A moment hierarchy for spins 2 on a deltoidal hexecontahedron

All 62 sites have spin s = 2. H = Σ J Sᵢ·Sⱼ over 120 bonds:
J = 1 on the path 1–2–…–61, 1–24, 1–40, 2–23, 2–41, 3–20, 4–19, 4–41, 5–42, 6–19, 6–43, 7–16, 8–15, 8–43, 9–44, 10–15, 10–57, 11–58, 12–15, 12–61, 13–30, 14–17, 14–29, 16–19, 18–21, 18–29, 20–23, 22–27, 22–29, 23–26, 24–39, 25–36, 26–35, 28–31, 28–35, 30–61, 32–35, 32–61, 33–60, 34–37, 34–62, 36–39, 38–51, 38–62, 39–50, 40–49, 41–48, 42–47, 43–46, 44–57, 45–54, 46–53, 48–53, 50–53, 52–55, 52–62, 54–57, 56–59, 56–62, 58–61, 60–62
It has 2.2×10⁴³ states and 120 site symmetries. Enclose its ground-state energy E₀.

Bounds are rounded outwards (lower ones down, upper ones up). Gaps and percentages come from the printed bounds.

Luttinger–Tisza. As a matrix, J + diag(μ) ⪰ 0 for μ = 3 on {1,3,5,7,9,11,13,17,21,25,27,31,33,37,45,47,49,51,55,59}, 4 on {2,4,6,8,10,12,14,16,18,20,22,24,26,28,30,32,34,36,38,40,42,44,46,48,50,52,54,56,58,60} and 5 on {15,19,23,29,35,39,41,43,53,57,61,62}. Then H + ½Σ μSᵢ² is a sum of squares, and E₀ ≥ −½Σ μ s(s+1) = −½(20×3×6 + 30×4×6 + 12×5×6) ≥ −720.00. With s² instead, unentangled states have ⟨H⟩ ≥ −480.00.

Or split H into solvable pieces and their symmetry images, and add up the minima. S(A) sums the spins on the sites A:
  S₂·S(1,3,23,41) ≥ −2×(8 + 1) = −18 [30 images]
So E₀ ≥ −30×18 = −540. Luttinger–Tisza's optimum would make S₂·S(1,3,23,41) ≈ −24.0, below its minimum.

Matrix-product states of spin 1 keeping 10, 30, 100 and 300 multiplets (650 s) certify E₀ ≤ −482.54, −495.50, −502.90 and −507.44. From below, minimize ⟨H⟩ over moments that obey ⟨O†O⟩ ≥ 0 for O in a growing span of operators, and two commutator conditions that any ground state meets. Quadratics are Sᵢ·Sⱼ, Sᵢ×Sⱼ and the symmetric traceless tensors SᵢᵃSⱼᵇ (also with i = j). Gaps are relative to the best trial energy, −507.44:
  the identity and the 62 spins, which is Luttinger–Tisza with the best μ (32 moments, <0.1 s): E₀ ≥ −720.00, gap 42%
  + quadratics on the 120 bonds (355 moments, 0.9 s): E₀ ≥ −526.05, gap 3.7%
  + quadratics on 360 pairs within distance 2 (1937 moments, 16 s): E₀ ≥ −522.84, gap 3.0%
  + ⟨[H, Sᵢ·Sⱼ×Sₖ]⟩ = 0 on connected sites (1937 moments, 15 s): no gain at this precision
  + ⟨[O†, [H, O]]⟩ ≥ 0 on bonds (1937 moments, 17 s): no gain at this precision
So −8.433 ≤ E₀/62 ≤ −8.184. Entanglement gains at least −480 + 507.44 = 27.44, and the enclosure's width, 15.4, is 56% of that.

The quadratics gain 197.16 in reaching −522.84. That bound falls to −540.86 (9% of the gain lost) without Sᵢ·Sⱼ, falls to −654.89 (67% of the gain lost) without Sᵢ×Sⱼ and barely changes without the tensors.

Uncertified mean ⟨Sᵢ·Sⱼ⟩ in the last relaxation (trial state in brackets), for 660 of the 1891 pairs:
  distance 1: −4.46 (−4.29) on 60 pairs like 1–2, −4.25 (−4.17) on 60 pairs like 2–23
  distance 2: 3.75 (3.59) on 30 pairs like 1–3, 3.82 (3.69) on 60 pairs like 1–23, 3.80 (3.79) on 60 pairs like 2–4, 3.64 (3.60) on 60 pairs like 2–22, 3.67 (3.56) on 30 pairs like 15–19
  distance 3: −3.68 (−3.49) on 120 pairs like 1–4
  distance 4: 3.60 (3.18) on 60 pairs like 1–5
  distance 5: −3.56 (−3.19) on 120 pairs like 1–6
The pieces' gap of 6.4% arises as the trial state's unrounded correlations give S₂·S(1,3,23,41) ≈ −16.9 against −18.

With ⟨H⟩ at most the trial energy, quadratics and commutators certify that in any ground state ⟨Sᵢ·Sⱼ⟩, averaged over the 60 pairs like 2–23, is in [−4.32, −3.93], out of [−6, 4]. Likewise S(S+1) ≤ 319, so the total spin is at most 17. As no loop is frustrated, Lieb–Mattis does better, and gives exactly 4.